Free energy of a four-state model with exclusions on the square lattice

Each site of the infinite square lattice is in one of the states a, b, c, d. Nearest neighbours may not form the pairs ad, bc or cd, in either order. The states have activities (1, 2, 1, 1). Bound κ = lim Z^(1/N), where Z sums these weights on a rectangle of N sites with free boundaries. The free energy per site is −kT ln κ.

Bounds are rounded outwards (lower ones down, upper ones up), and the gaps between them come from the printed numbers.

Let λₙ and μₙ be the growth factors of Z per row on an open strip and on a cylinder, with rows of n sites. Building Z column by column instead uses a matrix S that is symmetric, because the weights are mirror symmetric. Rayleigh's principle for S, with half of a strip as trial vector, gives κ^(n−m) ≥ λₙ/λₘ for odd m < n, and tr Sⁿ gives κⁿ ≤ μₙ for even n (Calkin–Wilf).

Each growth factor is the top eigenvalue of a transfer matrix T. Rows equivalent under spatial symmetry form one class. Entry (i, j) sums the weights of all rows of class j that can follow one of class i. Rows that are forbidden, or that nothing can follow, are left out.

Strip of 1, on a, b, c, d: T = [1 2 1 0; 1 2 0 1; 1 0 1 0; 0 2 0 1] has the characteristic factor x⁴ − 5x³ + 4x² + 4x − 2, so λ₁ ≈ 3.6412.
Strip of 2, on aa, ab, ac, bb, bd, cc, dd: T = [1 4 2 4 0 1 0; 1 4 1 4 2 0 0; 1 2 2 0 0 1 0; 1 4 0 4 4 0 1; 0 2 0 4 4 0 1; 1 0 2 0 0 1 0; 0 0 0 4 4 0 1] maps (26, 30, 9, 36, 29, 4, 24) to (312, 357, 108, 430, 344, 48, 284), so 284/24 ≤ λ₂ ≤ 48/4. Numerically, λ₂ ≈ 11.911. Closing it changes nothing, so μ₂ = λ₂.
Strip of 3, on aaa, aab, aac, aba, abb, abd, aca, acc, bab, bac, bbb, bbd, bdb, bdd, cac, ccc, dbd, ddd: T = [1 4 2 2 8 0 1 2 4 4 8 0 0 0 1 1 0 0; 1 4 1 2 8 2 1 1 4 2 8 4 0 0 0 0 0 0; 1 2 2 2 4 0 1 2 0 2 0 0 0 0 1 1 0 0; 1 4 2 2 8 0 0 0 4 4 8 0 4 0 1 0 0 0; 1 4 1 2 8 2 0 0 4 2 8 4 4 2 0 0 0 0; 0 2 0 0 4 2 0 0 4 2 8 4 4 2 0 0 0 0; 1 4 2 0 0 0 1 2 4 4 0 0 0 0 1 1 0 0; 1 2 2 0 0 0 1 2 0 2 0 0 0 0 1 1 0 0; 1 4 0 2 8 4 1 0 4 0 8 8 0 0 0 0 2 0; 1 2 1 2 4 2 1 1 0 2 0 0 0 0 0 0 0 0; 1 4 0 2 8 4 0 0 4 0 8 8 4 4 0 0 2 1; 0 2 0 0 4 2 0 0 4 0 8 8 4 4 0 0 2 1; 0 0 0 2 8 4 0 0 0 0 8 8 4 4 0 0 2 1; 0 0 0 0 4 2 0 0 0 0 8 8 4 4 0 0 2 1; 1 0 2 2 0 0 1 2 0 0 0 0 0 0 1 1 0 0; 1 0 2 0 0 0 1 2 0 0 0 0 0 0 1 1 0 0; 0 0 0 0 0 0 0 0 4 0 8 8 4 4 0 0 2 1; 0 0 0 0 0 0 0 0 0 0 8 8 4 4 0 0 2 1] maps (143, 164, 47, 160, 189, 149, 50, 20, 193, 52, 230, 183, 190, 156, 17, 9, 149, 129) to (5661, 6494, 1861, 6322, 7496, 5902, 1989, 785, 7651, 2066, 9114, 7269, 7543, 6169, 673, 353, 5887, 5115), so 353/9 ≤ λ₃ ≤ 1989/50. Numerically, λ₃ ≈ 39.641.
Cylinder of 3, on aaa, aab, aac, abb, acc, bbb, bbd, bdd, ccc, ddd: T = [1 6 3 12 3 8 0 0 1 0; 1 6 2 12 1 8 4 0 0 0; 1 4 3 4 3 0 0 0 1 0; 1 6 1 12 0 8 8 2 0 0; 1 2 3 0 3 0 0 0 1 0; 1 6 0 12 0 8 12 6 0 1; 0 2 0 8 0 8 12 6 0 1; 0 0 0 4 0 8 12 6 0 1; 1 0 3 0 3 0 0 0 1 0; 0 0 0 0 0 8 12 6 0 1] maps (16, 18, 5, 21, 2, 25, 20, 17, 1, 15) to (598, 668, 194, 775, 74, 933, 761, 641, 38, 557), so 775/21 ≤ μ₃ ≤ 194/5. Numerically, μ₃ ≈ 37.412.
Cylinder of 4, on aaaa, aaab, aaac, aabb, aacc, abab, abac, abbb, abdb, acac, accc, bbbb, bbbd, bbdd, bdbd, bddd, cccc, dddd: T = [1 8 4 16 4 8 8 32 0 2 4 16 0 0 0 0 1 0; 1 8 3 16 2 8 6 32 4 1 1 16 8 0 0 0 0 0; 1 6 4 8 4 4 6 8 0 2 4 0 0 0 0 0 1 0; 1 8 2 16 1 8 4 32 8 0 0 16 16 4 0 0 0 0; 1 4 4 4 4 0 4 0 0 2 4 0 0 0 0 0 1 0; 1 8 2 16 0 8 4 32 8 1 0 16 16 0 4 0 0 0; 1 6 3 8 2 4 6 8 4 1 1 0 0 0 0 0 0 0; 1 8 1 16 0 8 2 32 12 0 0 16 24 8 4 2 0 0; 0 2 0 8 0 4 2 24 12 0 0 16 24 8 4 2 0 0; 1 4 4 0 4 4 4 0 0 2 4 0 0 0 0 0 1 0; 1 2 4 0 4 0 2 0 0 2 4 0 0 0 0 0 1 0; 1 8 0 16 0 8 0 32 16 0 0 16 32 16 8 8 0 1; 0 2 0 8 0 4 0 24 12 0 0 16 32 16 8 8 0 1; 0 0 0 4 0 0 0 16 8 0 0 16 32 16 8 8 0 1; 0 0 0 0 0 4 0 16 8 0 0 16 32 16 8 8 0 1; 0 0 0 0 0 0 0 8 4 0 0 16 32 16 8 8 0 1; 1 0 4 0 4 0 0 0 0 2 4 0 0 0 0 0 1 0; 0 0 0 0 0 0 0 0 0 0 0 16 32 16 8 8 0 1] maps (79, 89, 25, 102, 9, 102, 28, 120, 97, 9, 4, 145, 119, 100, 100, 86, 2, 75) to (9795, 11013, 3137, 12650, 1127, 12650, 3459, 14872, 12050, 1127, 485, 17922, 14737, 12395, 12395, 10639, 251, 9291), so 485/4 ≤ μ₄ ≤ 251/2. Numerically, μ₄ ≈ 123.88.

Each eigenvalue lies between a Rayleigh quotient and the largest ratio (Tv)ᵢ/vᵢ of a positive vector (Collatz–Wielandt), and what follows uses those enclosures unrounded, or the exact values. The table takes the best m, and gives the least gap so far in ln κ over the estimated entropy, Δ ≈ 0.734 per site. The time at n = 5 includes finding μ₅.
n | m | κ ≥ | κ ≤ | gap/Δ | time
2 | 1 | 3.2712 | 3.4513 | 7.3% | <0.01 s
3 | 1 | 3.2995 | – | 6.1% | <0.01 s
4 | 3 | 3.3317 | 3.3362 | 0.18% | <0.01 s
5 | 3 | 3.3320 | – | 0.17% | 0.02 s
6 | 5 | 3.33236 | 3.33262 | 0.011% | 0.07 s
7 | 5 | 3.33237 | – | 0.010% | 0.04 s
8 | 7 | 3.332388 | 3.332410 | 0.00090% | 1 s
9 | 7 | 3.332389 | – | 0.00086% | 1 s

Altogether 3.332389 ≤ κ ≤ 3.332410, so 1.2036894 ≤ ln κ ≤ 1.2036958. With all weights raised to the powers 1 ∓ 0.01, μ₈ gives κ ≤ 3.316789 and κ ≤ 3.348128. As ln κ is convex in that power, chords to κ ≥ 3.332389 bound its slope, the mean log weight per site: 0.4692 ≤ ⟨ln w⟩ ≤ 0.4712. So the entropy has 0.7324 ≤ ln κ − ⟨ln w⟩ ≤ 0.7345.